Bose–Hubbard model on the anisotropic triangular lattice at filling 1

Each site of the infinite anisotropic triangular lattice (parallel chains, joined by zigzag bonds) holds any number of bosons, n = b†b. A site has 2 chain bonds and 4 zigzag bonds.
H = −Σ_chain K_ij − ½ Σ_zigzag K_ij + Σ u_i, with K_ij = b_i†b_j + h.c. and u = (3/2)n(n − 1).
Bound e, the lowest energy per site at mean density ⟨n⟩ = 1.

Bounds and percentage ranges are rounded outwards (lower ends down, upper ends up). Gaps and other percentages come from the printed numbers.

Anderson's bound writes H as a sum of overlapping cluster Hamiltonians h, each at least its lowest level. A chemical potential handles the density: replacing u by v = u + 1.3n shifts e by 1.3. Each h conserves N = Σ n, so small N can be diagonalized (levels at or near the minimum are rounded down, to certified floors). For the tail of large N, h is bounded by a sum of one-site floors, since ±K_ij ≤ n_i + n_j.
A chain bond has h = −K₁₂ + ¼(v₁ + v₂). On |1, 1⟩, |2, 0⟩ (symmetrized) it is [0.65, −2; −2, 1.4]. For N = 0…4 the lowest levels are 0, −0.675, −1.0099, −0.987, −0.602. For whole n the floor is 0.375n² − 1.05n ≥ 0.7n − 2 on each end, so h ≥ 0.7N − 4, which is at least −0.5 from N = 5 on.
A zigzag bond has 1/2 times the h of a chain bond.
So e ≥ −1.3 − 1.0099 + 2 × (−0.505) ≥ −3.320.

For the star of bonds around a site, let h be 0.57u + 0.75n at the centre, plus the mean of 0.22u + 0.5n − K over its 2 chain neighbours, plus the mean of 0.21u + 0.53n − K over its 4 zigzag neighbours. For N = 0…10 the lowest levels are 0, −0.43, −0.712, −0.908, −1.042, −1.127, −1.168, −1.1699, −1.134, −1.062, −0.954, and none is below −0.813 from there to N = 16. For whole n the floor is 0.855n² − 2.105n ≥ 0.2n − 1.45 on the centre, 0.165n² − 0.415n ≥ 0.2n − 0.57 on each of 2 tips and 0.07875n² − 0.19625n ≥ 0.2n − 0.48 on each of 4 tips, so h ≥ 0.2N − 4.51, which is at least −1.11 from N = 17 on. The stars add up to H with u replaced by u + 1.78n, so e ≥ −1.78 − 1.1699 ≥ −2.950.

Trial states bound e from above. The best Gutzwiller product of one-site states that was found has probabilities P(0), P(1), … ≈ 0.282, 0.476, 0.205, 0.034, 0.003, <0.001, … with |⟨b⟩| = 0.97. From its unrounded amplitudes, on-site energy 0.976 and hopping −3.793 give e ≤ −2.817. Products of clusters of 2 sites, holding 1/2 of the chain bonds, give −2.825. Those of 3 sites, holding 2/3 of the chain bonds, give −2.829. Those of 4 sites, holding 3/4 of the chain bonds, give −2.830.

In the table, a cluster's bonds first have equal weights within a class, each with its share of its ends. Then each u, n and bond gets its own weight. The chemical potential is optimized for every entry. Sectors up to the listed N are certified one by one, on symmetric states, which hold the lowest level by Perron–Frobenius. A star's rim is the bonds among its tips. Gaps from the reweighted bounds to −2.830 are relative to T = 3.79, the size of the hopping energy in the cluster product.
clusters | sites | N ≤ | states in the largest sector | e ≥ (equal) | e ≥ (reweighted) | gap | seconds
bonds | 2, 2 | 24 | 13 | −3.320 | −3.320 | 13% | 0.3
triangles | 3 | 8 | 25 | −3.137 | −3.136 | 8.1% | 0.1
two triangles on one bond | 4, 4 | 10 | 146 | −3.059 | −3.054 | 5.9% | 0.3
stars | 7 | 17 | 5104 | −2.952 | −2.950 | 3.2% | 1
stars with their rims | 7 | 17 | 25773 | −2.964 | −2.950 | 3.2% | 7

Once averaged over the lattice's symmetries, a state has the same ⟨n⟩, ⟨u⟩ and ⟨K⟩ throughout each class, and reweighting exploits that. The optimum of the equally weighted stars with their rims has these uncertified averages:
part | averages | its best share of the class's u or K
α: 1 site of degree 6 | ⟨n⟩ = 1.00, ⟨u⟩ = 0.899 | 0.55
β: 2 sites of degree 3 | ⟨n⟩ = 1.00, ⟨u⟩ = 0.856 | 0.21
γ: 4 sites of degree 3 | ⟨n⟩ = 1.00, ⟨u⟩ = 0.857 | 0.24
2 chain bonds α–β | ⟨K⟩ = 1.92 | 0.95
4 zigzag bonds α–γ | ⟨K⟩ = 1.90 | 1.00
4 zigzag bonds β–γ | ⟨K⟩ = 1.90 | <0.01
2 chain bonds γ–γ | ⟨K⟩ = 1.94 | 0.05
After reweighting, ⟨u⟩ = 0.883 on sites, ⟨K⟩ = 1.93 on chain bonds and ⟨K⟩ = 1.91 on zigzag bonds. Leaving the weights of n, of u or of the bonds unoptimized gives −2.955, −2.963 or −2.963. With all weights free, also making equivalent sites agree on every P(n) up to n = 4 adds nothing visible. At the reweighted optimum (−2.950) the 7-site cluster has N = 7, and P(n) ≈ 0.264, 0.502, 0.206, 0.027, 0.001, <0.001, … on a site of degree 6, against 0.279, 0.480, 0.205, 0.033, 0.003, <0.001, … in the cluster product. Thus −2.950 ≤ e ≤ −2.830, and the Gutzwiller bound is too high by 0.34% to 3.6% of T.

With the hopping scaled by s, using reweighted stars:
s | e ≥ | Gutzwiller e ≤ | its largest |⟨b⟩|
1/4 | −0.285 | −0.201 | 0.80
1/2 | −1.089 | −0.983 | 0.93
3/4 | −2.002 | −1.880 | 0.96
5/4 | −3.915 | −3.773 | 0.98
3/2 | −4.890 | −4.740 | 0.99
2 | −6.855 | −6.695 | 0.99
As e is concave in s, the true hopping energy at s = 1 is at least (−6.855 + 2.83)/1 = −4.025 and at most (−2.83 + 1.089)/0.5 = −3.482.